Uncertainty principles compared for a Coulomb-plus-cubic potential in three dimensions

(a) A particle in three dimensions has H = −∇² + V with V = 2r³ − 4/r (ħ²/2m = 1). E₀ is its lowest energy with angular momentum ℓ = 3. Find which inequalities for the kinetic energy T bound E₀, and how well.
(b) As in (a), with V = 2r³ − 6/r.
(c) As in (a), with V = 2r³ − 16/r.

Bounds are rounded outwards (lower ones down, upper ones up). Gaps and percentages come from the rounded numbers as printed.

(a) Writing ψ = r³Yf(r), with Y a spherical harmonic, makes f a radial function in 9 dimensions, with ∇²f = f″ + 8f′/r and weight r⁸.

The radial field r^q has divergence (q + 8)r^(q − 1), so Cauchy–Schwarz gives 4T⟨r^(2q)⟩ ≥ (q + 8)²⟨r^(q − 1)⟩². The power means ⟨r^k⟩^(1/k) grow with k.

Hardy, q = −1. T ≥ (49/4)⟨1/r²⟩, so H ≥ U = 2r³ − 4/r + 49/(4r²), and
  r²(U − 213/25) = 2r⁵ − 213r²/25 − 4r + 49/4 = (r − 5/4)²(2r³ + 5r² + 75r/8 + 7427/3200) + (15309/3200)(r − 145/108)² ≥ 0
gives E₀ ≥ 213/25 = 8.52.

Coulomb, q = 0. With s = 1/⟨1/r⟩, T ≥ 16/s², while ⟨r³⟩ ≥ s³ and ⟨1/r⟩ = 1/s. So ⟨H⟩ ≥ F = 2s³ − 4/s + 16/s², and
  s²(F − 32/3) = 2s⁵ − 32s²/3 − 4s + 16 = (s − 4/3)²(2s³ + 16s²/3 + 32s/3 + 167/24) + (289/216)(s − 28/17)² ≥ 0
gives E₀ ≥ 32/3 > 10.666.

Heisenberg, q = 1. With s = √⟨r²⟩, T ≥ 81/(4s²). But ⟨1/r⟩ ≥ 1/s points the wrong way for −4/r, so the minimum of 2s³ − 4/s + 81/(4s²), about 12.95, is not shown to be a bound.

Sharing T. A share α holds off the attraction, as αT − 4⟨1/r⟩ ≥ −1/(4α) by q = 0, and the rest uses q = 1, with s = √⟨r²⟩ and T ≥ 81/(4s²). The best share is near 0.16. For α = 1/6 the rest is at least F = 2s³ + 135/(8s²), and
  s²(F − 352/25) = 2s⁵ − 352s²/25 + 135/8 = s(s − 7/5)²(2s² + 28s/5 + 294/25) + (984/125)(s − 2401/1640)² + 309/128125 ≥ 0
gives E₀ ≥ −3/2 + 352/25 = 629/50 = 12.58.

Upper bound. The mean energy of any trial state is at least E₀. The state f = e^(−a²r²/2) has ⟨rⁿ⁺²⟩/⟨rⁿ⟩ = (n + 9)/(2a²) and ⟨r⟩ = 128/(35√π·a), and kinetic energy 9a²/2. So ⟨H⟩ = 9a²/2 + 256/(7√π·a³) − 128a/(35√π), which has a minimum near a = 1.52, and a = 38/25 gives E₀ ≤ 6498/625 + 500000/(48013√π) − 4864/(875√π) < 13.136.

So 12.580 ≤ E₀ ≤ 13.136, a gap of 5.3% of the kinetic energy (10.4). Numerically (uncertified) E₀ ≈ 13.1308. On the same scale the lower bounds 8.520, 10.666 and 12.580 miss it by 44%, 24% and 5.3%, and the upper by 0.050%.

(b) Hardy, q = −1. T ≥ (49/4)⟨1/r²⟩, so H ≥ U = 2r³ − 6/r + 49/(4r²), and
  r²(U − 55/8) = 2r⁵ − 55r²/8 − 6r + 49/4 = r(r − 5/4)²(2r² + 5r + 75/8) + (35/4)(r − 2643/2240)² + 39191/573440 ≥ 0
gives E₀ ≥ 55/8 = 6.875.

Coulomb, q = 0. With s = 1/⟨1/r⟩, T ≥ 16/s², while ⟨r³⟩ ≥ s³ and ⟨1/r⟩ = 1/s. So ⟨H⟩ ≥ F = 2s³ − 6/s + 16/s², and
  s²(F − 55/6) = 2s⁵ − 55s²/6 − 6s + 16 = (s − 4/3)²(2s³ + 16s²/3 + 32s/3 + 695/96) + (2209/864)(s − 52/47)² ≥ 0
gives E₀ ≥ 55/6 > 9.166.

Heisenberg, q = 1. With s = √⟨r²⟩, T ≥ 81/(4s²). But ⟨1/r⟩ ≥ 1/s points the wrong way for −6/r, so the minimum of 2s³ − 6/s + 81/(4s²), about 11.53, is not shown to be a bound.

Sharing T. A share α holds off the attraction, as αT − 6⟨1/r⟩ ≥ −9/(16α) by q = 0, and the rest uses q = 1, with s = √⟨r²⟩ and T ≥ 81/(4s²). The best share is near 0.23. For α = 1/4 the rest is at least F = 2s³ + 243/(16s²), and
  s²(F − 66/5) = 2s⁵ − 66s²/5 + 243/16 = (s − 7/5)²(2s³ + 28s²/5 + 294s/25 + 94/125) + 8(s − 1309/1000)² + 1433/250000 ≥ 0
gives E₀ ≥ −9/4 + 66/5 = 219/20 = 10.95.

Upper bound. The state f = e^(−a²r²/2) has ⟨rⁿ⁺²⟩/⟨rⁿ⟩ = (n + 9)/(2a²) and ⟨r⟩ = 128/(35√π·a), and kinetic energy 9a²/2. So ⟨H⟩ = 9a²/2 + 256/(7√π·a³) − 192a/(35√π), which has a minimum near a = 1.55, and a = 23/15 gives E₀ ≤ 529/50 + 864000/(85169√π) − 1472/(175√π) < 11.558.

So 10.950 ≤ E₀ ≤ 11.558, a gap of 5.6% of the kinetic energy (10.8). Numerically (uncertified) E₀ ≈ 11.5512. On the same scale the lower bounds 6.875, 9.166 and 10.950 miss it by 43%, 22% and 5.6%, and the upper by 0.063%.

(c) Hardy, q = −1. T ≥ (49/4)⟨1/r²⟩, so H ≥ U = 2r³ − 16/r + 49/(4r²), and
  r²(U + 2) = 2r⁵ + 2r² − 16r + 49/4 = (r − 1)²(2r³ + 4r² + 6r + 6) + 4(r − 5/4)² ≥ 0
gives E₀ ≥ −2.

Coulomb, q = 0. With s = 1/⟨1/r⟩, T ≥ 16/s², while ⟨r³⟩ ≥ s³ and ⟨1/r⟩ = 1/s. So ⟨H⟩ ≥ F = 2s³ − 16/s + 16/s², and
  s²(F − 1637/1512) = 2s⁵ − 1637s²/1512 − 16s + 16 = (s − 7/6)²(2s³ + 14s²/3 + 49s/6 + 5857/504) + 473/2592 ≥ 0
gives E₀ ≥ 1637/1512 > 1.08.

Heisenberg, q = 1. With s = √⟨r²⟩, T ≥ 81/(4s²). But ⟨1/r⟩ ≥ 1/s points the wrong way for −16/r, so the minimum of 2s³ − 16/s + 81/(4s²), about 4.053, is not shown to be a bound. Numerically it lies above E₀.

Sharing T. A share α holds off the attraction, as αT − 16⟨1/r⟩ ≥ −4/α by q = 0, and the rest uses q = 1, with s = √⟨r²⟩ and T ≥ 81/(4s²). The best share is near 0.55. For α = 3/5 the rest is at least F = 2s³ + 81/(10s²), and
  s²(F − 9) = 2s⁵ − 9s² + 81/10 = (s − 6/5)²(2s³ + 24s²/5 + 216s/25 + 403/125) + (8/5)(s − 147/100)² ≥ 0
gives E₀ ≥ −20/3 + 9 = 7/3 > 2.33.

Upper bound. The state f = e^(−a²r²/2) has ⟨rⁿ⁺²⟩/⟨rⁿ⟩ = (n + 9)/(2a²) and ⟨r⟩ = 128/(35√π·a), and kinetic energy 9a²/2. So ⟨H⟩ = 9a²/2 + 256/(7√π·a³) − 512a/(35√π), which has a minimum near a = 1.71, and a = 5/3 gives E₀ ≤ 25/2 + 6912/(875√π) − 512/(21√π) < 3.21.

So 2.33 ≤ E₀ ≤ 3.21, a gap of 6.6% of the kinetic energy (13.4). Numerically (uncertified) E₀ ≈ 3.079. On the same scale the lower bounds −2.00, 1.08 and 2.33 miss it by 38%, 15% and 5.6%, and the upper by 0.98%.